Exact dimer ground states of the spin-½ orthogonal-dimer chain

Each cell n ∈ ℤ has spins aₙ, bₙ, cₙ and dₙ of length ½ (ħ = 1), in that order. With Tₙ = aₙ + bₙ and Uₙ = cₙ + dₙ,

H = D + λV, D = Σₙ [0.5 Tₙ² + 0.5 Uₙ²], V = Σₙ [dₙ·Tₙ₊₁ + cₙ·Tₙ].

Singlets on these dimers have energy 0. Bracket the range −λ₋ ≤ λ ≤ λ₊ in which no state is lower.

Bounds are rounded outwards (lower ones down, upper ones up). Percentages come from the printed bounds.

If C is a spin, or a sum of spins, outside a dimer of total spin T, and has length at most ℓ, then −r T²/2 ≤ C·T ≤ ℓ T²/2, with r = 1 for ℓ = ½ and ℓ + 1 otherwise, the triplet being the worst case. H ≥ 0 as long as each dimer's term in D pays for its terms in λV.

For λ > 0, the terms of V, grouped by dimer, obey (dₙ₋₁ + cₙ)·Tₙ ≥ −2 Tₙ²/2, so λ₊ ≥ 1/2. H is also the sum of the translates of

0.5 T₂² + 0.25 U₁² + 0.25 U₂² + λ[d₁·T₂ + c₂·T₂],

which on c₁…d₂ first turns negative at |λ| = 0.8571 for total spin 0, 0.8052 for 1 and 1.8616 for 2 (and no sooner for any other), so λ₊ ≥ 0.805.

Any state with ⟨λV⟩ < 0 wins once |λ| > ⟨D⟩/|⟨V⟩|. Trial states that gained little or nothing are left out. As a product state that repeats every cell, couple b₁ with c₁ to a singlet, so that ⟨b₁·c₁⟩ = −3/4; likewise d₁ with a₂. Per cell this has ⟨D⟩ = 3/2 and ⟨V⟩ = −3/2, so λ₊ ≤ 1. The best state of a finite run, with singlets elsewhere, gives λ₊ ≤ 0.9143 on c₁…d₃ (total spin 0). Matrix-product states of bond dimension χ give λ₊ ≤ 1.5851/1.9200 ≤ 0.8256 (χ = 4) and 1.5146/1.8489 ≤ 0.8192 (χ = 8). Sharing each term among its copies in a cluster, equally or optimally, gives these lower bounds on λ₊:

best cluster tried of each length | equal shares | optimized | short of 0.8192 by | time
c₁…c₂ | 0.738 | 0.738 | 9.9% | 0.03 s
c₁…d₂ | 0.805 | 0.805 | 1.7% | 0.03 s
b₁…d₂ | 0.805 | 0.805 | 1.7% | 0.04 s
b₁…a₃ | 0.805 | 0.805 | 1.7% | 0.04 s
c₁…c₃ | 0.738 | 0.8130 | 0.76% | 0.07 s
a₁…b₃ | 0.801 | 0.8161 | 0.38% | 0.2 s
a₁…c₃ | 0.668 | 0.8166 | 0.32% | 1 s
a₁…d₃ | 0.727 | 0.8176 | 0.20% | 4 s

So 0.8176 ≤ λ₊ ≤ 0.8192. The lower bound comes from the row a₁…d₃, and the upper from the state with χ = 8, by separate certificates that are not printed.

For λ < 0, the terms of −V, grouped by dimer, obey −(dₙ₋₁ + cₙ)·Tₙ ≥ −Tₙ²/2, so λ₋ ≥ 1. H is also the sum of the translates of

0.5 T₂² + 0.25 U₁² + 0.25 U₂² + λ[d₁·T₂ + c₂·T₂],

which on c₁…d₂ first turns negative at |λ| = 1.3000 for total spin 1, 1.6116 for 2 and 2.0000 for 3 (and no sooner for any other), so λ₋ ≥ 1.3.

As a product state that repeats every two cells, point a₁, b₁, c₁, d₂ up and d₁, a₂, b₂, c₂ down. Per cell this has ⟨D⟩ = 3/2 and ⟨V⟩ = 1, so λ₋ ≤ 3/2. Finite runs give λ₋ ≤ 1.4129 on c₁…d₃ (total spin 0). Matrix-product states give λ₋ ≤ 1.30739/0.95708 ≤ 1.3661 (χ = 4), 1.27398/0.94011 ≤ 1.3552 (χ = 8) and 1.27040/0.93928 ≤ 1.3526 (χ = 16). Clusters give these lower bounds on λ₋:

best cluster tried of each length | equal shares | optimized | short of 1.3526 by | time
c₁…c₂ | 1.252 | 1.252 | 7.4% | 0.02 s
c₁…d₂ | 1.300 | 1.300 | 3.9% | 0.03 s
b₁…d₂ | 1.300 | 1.300 | 3.9% | 0.04 s
b₁…a₃ | 1.300 | 1.300 | 3.9% | 0.04 s
c₁…c₃ | 1.252 | 1.313 | 2.9% | 0.1 s
a₁…b₃ | 1.140 | 1.332 | 1.5% | 0.3 s
a₁…c₃ | 1.085 | 1.335 | 1.3% | 1 s
d₁…c₄ | 1.3109 | 1.337 | 1.2% | 3 s

So 1.337 ≤ λ₋ ≤ 1.3526. The lower bound comes from the row d₁…c₄, and the upper from the state with χ = 16, by separate certificates that are not printed.